Replacing the long-range repulsion in pyridazine by a short-range lower bound

The molecule is C₄H₄N₂, with the SMILES c1ccnnc1. Its six heavy atoms, numbered in that order, have one π orbital each, and the six bonds are 1–2–3–4–5–6 and 1–6. The Hamiltonian is H = −t Σ hᵢⱼ + Σ εᵢnᵢ + U Σ nᵢ↑nᵢ↓ + Σ Vᵢⱼ(nᵢ − 1)(nⱼ − 1), where hᵢⱼ = Σσ (c†ᵢσ cⱼσ + h.c.) hops along a bond. Here t = 2.4 eV and U = 11.26 eV. The site energy εᵢ is −2 eV on nitrogens 4 and 5, and 0 elsewhere. The geometry is idealized as flat, with bonds of 1.4 Å and regular rings. The last sum has each pair of atoms once. At r Å apart, Vᵢⱼ is Ohno's form U/√(1 + (Ur/14.4)²) rounded to 0.01 eV, which at the shortest distances gives 7.59 eV at 1.40 Å, 5.25 eV at 2.425 Å and 4.68 eV at 2.80 Å.

E₀ is the lowest energy of this finite Pariser–Parr–Pople model with six π electrons. How much of the repulsion can a short-range model keep, while staying below it as an operator?

Bounds are rounded outwards (lower ones down, upper ones up), and the uniform repulsion W is rounded down. Errors come from the printed numbers.

Up to one-body terms the repulsion is ½Σᵢⱼ Vᵢⱼnᵢnⱼ, with Vᵢᵢ = U. Its rows for inequivalent atoms are:
atom 1: 11.26, 7.59, 5.25, 4.68, 5.25, 7.59
atom 3: 5.25, 7.59, 11.26, 7.59, 5.25, 4.68
atom 4: 4.68, 5.25, 7.59, 11.26, 7.59, 5.25

Put xᵢ = nᵢ − ρᵢ, with ρ = (0.98, 0.98, 0.91, 1.11, 1.11, 0.91) rounded from the symmetry-averaged density of H's numerical ground state, so that Σxᵢ = 0; all eigenvalues below are on such neutral vectors. If V − W is positive semidefinite on them, dropping ½x·(V − W)x can only lower the energy. This is Onsager's argument, and it leaves the repulsion W and a one-body potential. The simpler model's ground state, tried in the full H, also gives an upper bound. A uniform on-site W can be as large as V's least eigenvalue, 1.900 eV, whose charge pattern is (0.41, −0.41, 0.41, −0.41, 0.41, −0.41). With W = 1.9 eV, the dropped term's mean in H's numerical ground state is spread over V's eigenvectors as follows.

eigenvalue v | ⟨x²⟩ along it | ½(v − 1.9)⟨x²⟩
1.900 | 0.8929 | 0.000
3.100 (2 modes together) | 1.0862 | 0.652
8.920 (2 modes together) | 0.4386 | 1.539

A small semidefinite program then chooses a W that is positive semidefinite on neutral vectors and makes that mean nearly least, and V − W ⪰ 0 is checked exactly after rounding. An on-site W tuned in the same way gave about the same mean as the uniform one, and is left out. The table has one entry of each symmetry class where W isn't 0.

atom or pair | V | W up to one bond
1 | 11.26 | 6.05
3 | 11.26 | 1.44
4 | 11.26 | 5.95
1–2 | 7.59 | 2.93
1–6 | 7.59 | 0.67
3–4 | 7.59 | 0.59
4–5 | 7.59 | 2.89

Each interacting model's energy is certified by Cholesky factorization in every spin sector, in about 0.02 s. The best determinant found gives −17.437 eV, which is 0.785 eV above the last row's upper bound. Errors are measured from that bound, as shares of this correlation energy.

W | largest eigenvalue of V − W | dropped term's mean in H's state | Σ⟨nᵢ↑nᵢ↓⟩ in the simpler model | E₀ ≥ | E₀ ≤ | lower bound's error
none (Hartree) | 8.92 | 4.488 | 1.51 | −23.405 | −17.430 | 660%
uniform on-site | 7.02 | 2.191 | 1.35 | −20.721 | −17.835 | 318%
up to one bond | 6.28 | 0.757 | 1.28 | −19.094 | −18.069 | 111%
all of V | 0.00 | 0.000 | 1.23 | −18.223 | −18.222 | –

Cutting V off in the fluctuations x, while keeping the one-body potential, isn't safe. Taking U alone or U and the bonds' Vᵢⱼ as W leaves least eigenvalues of −9.36 and −9.93 eV in V − W, and gives energies of about −11.877 and −21.969 eV, the first of which is above E₀.